Free energy of a sixteen-vertex model on the square lattice

Each edge of the infinite square lattice is empty (0) or carries a bond (1). A vertex has Boltzmann weight 3 with two bonds in line, two bonds at a right angle or four bonds; 1 with three bonds; and is otherwise forbidden. Bound κ = lim Z^(1/N), where Z sums these weights on a rectangle of N vertices, with the outgoing edges free. The free energy per vertex is −kT ln κ.

Bounds are rounded outwards (lower ones down, upper ones up). Gaps and percentages come from the printed numbers.

Let λₙ and μₙ be the growth factors of Z per row on an open strip and on a cylinder, with rows of n vertices. Building Z column by column instead uses a matrix S that is symmetric, because the weights are mirror symmetric. Rayleigh's principle for S, with half of a strip as trial vector, gives κ^(n−m) ≥ λₙ/λₘ for even m < n, and tr Sⁿ gives κⁿ ≤ μₙ for even n (Calkin–Wilf).

Each growth factor is the top eigenvalue of a transfer matrix T, in which a row stands for the n edges that lead to the next. Rows equivalent under spatial symmetry form one class. Entry (i, j) sums the weights of all rows of class j that can follow one of class i. Rows that are forbidden, or that nothing can follow, are left out.

With no vertices a row is one free edge, so λ₀ = 2.
Strip of 1, on 0, 1: T = [3 7; 7 8], so λ₁ = (11 + √221)/2 ≈ 12.933.
Strip of 2, on 00, 01, 11: T = [9 24 25; 12 37 28; 25 56 32] has the characteristic factor x³ − 78x² − 676x + 2197, so λ₂ ≈ 85.598.
Cylinder of 2, joined both ways round, on 00, 01, 11: T = [9 6 19; 3 28 9; 19 18 20] has the characteristic factor x³ − 57x² + 451x + 4834, so μ₂ ≈ 44.385.
Strip of 3, on 000, 001, 010, 011, 101, 111: T = [27 72 9 78 48 88; 36 84 39 136 48 100; 9 78 27 90 88 99; 39 136 45 147 100 112; 48 96 88 200 48 112; 88 200 99 224 112 128] maps (18, 24, 22, 31, 31, 43) to (10102, 13526, 12403, 17429, 17608, 24482), so 10102/18 ≤ λ₃ ≤ 24482/43. Numerically, λ₃ ≈ 565.34.
Cylinder of 3, on 000, 001, 011, 111: T = [27 27 90 28; 9 87 64 63; 30 64 156 46; 28 189 138 72] maps (11, 15, 19, 27) to (3168, 4321, 5496, 7709), so 7709/27 ≤ μ₃ ≤ 5496/19. Numerically, μ₃ ≈ 287.86.
Strip of 4, on 0000, 0001, 0010, 0011, 0101, 0110, 0111, 1001, 1011, 1111: T = [81 216 54 234 72 90 294 144 312 313; 108 252 153 300 192 147 469 144 348 352; 27 153 171 282 255 54 315 156 493 351; 117 300 282 457 336 162 543 192 544 400; 36 192 255 336 421 153 531 156 532 396; 90 294 108 324 306 90 348 313 702 394; 147 469 315 543 531 174 586 352 796 448; 144 288 312 384 312 313 704 144 384 400; 156 348 493 544 532 351 796 192 592 448; 313 704 702 800 792 394 896 400 896 512] maps (16, 21, 20, 28, 26, 26, 36, 28, 37, 51) to (59799, 79038, 74845, 105008, 97404, 96502, 135287, 105578, 136638, 189788), so 136638/37 ≤ λ₄ ≤ 105578/28. Numerically, λ₄ ≈ 3734.6.
Cylinder of 4, on 0000, 0001, 0011, 0101, 0111, 1111: T = [81 108 360 18 228 199; 27 270 222 84 505 144; 90 222 505 198 456 226; 9 168 396 280 450 225; 57 505 456 225 785 204; 199 576 904 450 816 272] maps (17, 21, 28, 26, 36, 50) to (32351, 39909, 53196, 49499, 68652, 95467), so 53196/28 ≤ μ₄ ≤ 95467/50. Numerically, μ₄ ≈ 1904.6.

Each eigenvalue lies between a Rayleigh quotient and the largest ratio (Tv)ᵢ/vᵢ of a positive vector (Collatz–Wielandt), and what follows uses those enclosures unrounded, or the exact values. The table takes the best m, and gives the least gap so far in ln κ over the estimated entropy, Δ ≈ 0.994 per vertex.
n | m | κ ≥ | κ ≤ | gap/Δ | time
1 | 0 | 6.4665 | – | – | <0.01 s
2 | 0 | 6.5420 | 6.6623 | 1.8% | <0.01 s
3 | 2 | 6.6045 | – | 0.88% | <0.01 s
4 | 2 | 6.60528 | 6.60623 | 0.014% | <0.01 s
5 | 4 | 6.60586 | – | 0.0056% | <0.01 s
6 | 4 | 6.6058724 | 6.6058813 | 0.00014% | <0.01 s
7 | 6 | 6.6058777 | – | 5.5×10⁻⁵% | <0.01 s
8 | 6 | 6.605877775 | 6.605877866 | 1.4×10⁻⁶% | <0.01 s
9 | 8 | 6.605877823 | – | 6.5×10⁻⁷% | <0.01 s

Parity matters here: λ₂/λ₁ = 6.619 exceeds κ and μ₃^(1/3) = 6.6028 is below κ. In ln κ, the row n = 4 lies 0.0091% of Δ below the best lower bound and 0.0054% above the best upper one, whereas the naive λ₄^(1/4) = 7.817 lies 17% above the upper.

Altogether 6.605877823 ≤ κ ≤ 6.605877866, so 1.8879598319 ≤ ln κ ≤ 1.8879598385. Averaging each vertex weight independently, like Pauling, gives κ ≈ 4 × 25/16 = 6.2500, whose logarithm lies 5.6% of Δ below the lower bound.